The order of the levels of a one-electron model of Ba⁵⁺

In the continuum in three dimensions, H = −½∇² + V(r) in atomic units, with V(r) = −(6 + 50/(1 + 4(e^(1.4r) − 1)))/r. The parameters are round model values. A level's label starts with its number of radial nodes plus ℓ + 1. In what order do the bound levels come, as 51 spin-½ particles fill them, and how short a proof does each step have?

Bounds are rounded outwards (lower ones down, upper ones up), and each staircase's heights away from the curve that it bounds, sometimes with an extra margin. Gaps between levels come from the printed numbers.

At a fixed energy ε, w = √r times the radial function obeys w″ = Qw in the variable ln r, with Q = (ℓ + ½)² + 2r²(V − ε). By Sturm's theorem its zeros count the sector's levels below ε, and raising Q can only remove zeros. So a staircase above Q can prove that one level is below ε, and a staircase below Q that the next is above. The table lists consecutive levels from a validated integration, leaving out the deepest, with the running number of states. It then gives the gap to the next level, between the middles of their intervals and relative to the lower one's binding energy, a separating ε, and the fewest steps found for the two staircases, with at most 60 each and round radii.

level | E between | states | gap | ε | steps
3p | −42.33 and −42.32 | 18 | 21% | −36 | 27 + 22
3d | −33.26 and −33.25 | 28 | 64% | −23 | 8 + 11
4s | −12.07 and −12.06 | 30 | 15% | – | none found
4p | −10.28 and −10.27 | 36 | 31% | −8 | 23 + 30
4d | −7.090 and −7.089 | 46 | 47% | −5 | 13 + 27
5s | −3.730 and −3.729 | 48 | 10% | – | none found
4f | −3.347 and −3.346 | 62 | 6.3% | – | none found
5p | −3.137 and −3.136 | 68 | 31% | −2.5 | 24 + 23
5d | −2.170 and −2.169 | 78 | 24% | −1.9 | 26 + 41
6s | −1.639 and −1.638 | 80 | – | – | –
In this model the 51 particles leave eleven places free in 4f.

Two of these pairs of staircases are written out below. On a step of height ±k², let a be k times its length in ln r. Then y = w′/w becomes k(y + k tanh a)/(k + y tanh a) for +k², and k(y − k tan a)/(k + y tan a) for −k². A finite first step starts w at y = k, and the last step adds a zero if it's entered with y < −k. A wall is an infinitely high step, which starts w at zero or ends the count. Each row gives the radius where a step ends, its height (proved in interval arithmetic), a, the new y and the zeros so far. The proof itself uses unrounded a and y.

For 3d < −23, Q = 6.25 − 12r + 46r² − 100r/(4e^(1.4r) − 3), and a staircase above Q must give at least one zero:
r | height | a | y | zeros
0.07 | 6.26 | – | 2.502 | 0
0.115 | 0.68 | 0.4094 | 1.296 | 0
0.165 | −1.29 | 0.4100 | 0.5364 | 0
0.33 | −2.55 | 1.107 | −1.589 | 0
0.41 | −0.93 | 0.2093 | −2.759 | 0
0.53 | 3 | 0.4447 | −6.077 | 0
0.87 | 22.36 | 2.344 | 5.482 | 1
∞ | wall | – | – | 1

For 4s > −23, Q = 0.25 − 12r + 46r² − 100r/(4e^(1.4r) − 3), and a staircase below Q must give at most three zeros:
r | height | a | y | zeros
0.00125 | 0.11 | – | 0.3317 | 0
0.0036 | −0.15 | 0.4097 | 0.1192 | 0
0.0067 | −0.48 | 0.4304 | −0.1843 | 0
0.011 | −0.92 | 0.4755 | −0.7528 | 0
0.018 | −1.59 | 0.6210 | −2.888 | 0
0.052 | −4.25 | 2.187 | 0.007496 | 1
0.079 | −5.8 | 1.007 | −3.784 | 1
0.44 | −9.23 | 5.217 | 0.5260 | 3
0.56 | −6.12 | 0.5966 | −1.009 | 3
0.72 | −1.77 | 0.3344 | −1.996 | 3
∞ | 6.41 | – | k ≈ 2.532 | 3

For 4d < −5, Q = 6.25 − 12r + 10r² − 100r/(4e^(1.4r) − 3), and a staircase above Q must give at least two zeros:
r | height | a | y | zeros
0.052 | 6.26 | – | 2.502 | 0
0.082 | 1.66 | 0.5868 | 1.572 | 0
0.11 | −0.18 | 0.1246 | 1.037 | 0
0.14 | −1.55 | 0.3002 | 0.5181 | 0
0.17 | −2.73 | 0.3208 | −0.02804 | 0
0.21 | −3.69 | 0.4059 | −0.8590 | 0
0.31 | −4.7 | 0.8443 | −5.954 | 0
0.72 | −6.25 | 2.107 | −0.3481 | 1
0.89 | −4.66 | 0.4576 | −1.533 | 1
1.1 | −1.87 | 0.2897 | −2.914 | 1
1.4 | 3.54 | 0.4537 | −6.187 | 1
2.25 | 27.39 | 2.483 | 6.187 | 2
∞ | wall | – | – | 2

For 5s > −5, Q = 0.25 − 12r + 10r² − 100r/(4e^(1.4r) − 3), and a staircase below Q must give at most four zeros:
r | height | a | y | zeros
0.00042 | 0.2 | – | 0.4472 | 0
0.0013 | 0.1 | 0.3573 | 0.3742 | 0
0.0031 | −0.1 | 0.2748 | 0.2137 | 0
0.004 | −0.2 | 0.1140 | 0.1541 | 0
0.0059 | −0.4 | 0.2458 | −0.004308 | 0
0.0078 | −0.6 | 0.2162 | −0.1747 | 0
0.0105 | −0.9 | 0.2820 | −0.4749 | 0
0.0135 | −1.2 | 0.2753 | −0.8937 | 0
0.018 | −1.6 | 0.3639 | −1.882 | 0
0.023 | −2.1 | 0.3552 | −4.668 | 0
0.044 | −3.8 | 1.265 | 1.648 | 1
0.054 | −4.5 | 0.4344 | 0.4878 | 1
0.065 | −5.2 | 0.4228 | −0.4909 | 1
0.08 | −6.1 | 0.5128 | −2.119 | 1
0.1 | −7.1 | 0.5946 | −8.480 | 1
0.16 | −9.4 | 1.441 | 1.583 | 2
0.2 | −10.5 | 0.7231 | −0.8917 | 2
0.245 | −11.4 | 0.6852 | −4.656 | 2
0.85 | −13.2 | 4.520 | 4.181 | 4
0.98 | −11.2 | 0.4763 | 1.492 | 4
1.1 | −9.6 | 0.3579 | 0.2827 | 4
1.25 | −7.9 | 0.3593 | −0.7449 | 4
1.4 | −5.4 | 0.2634 | −1.501 | 4
1.6 | −2.5 | 0.2111 | −2.310 | 4
1.9 | 2 | 0.2430 | −3.231 | 4
2.6 | 10 | 0.9919 | −3.697 | 4
∞ | 34.9 | – | k ≈ 5.908 | 4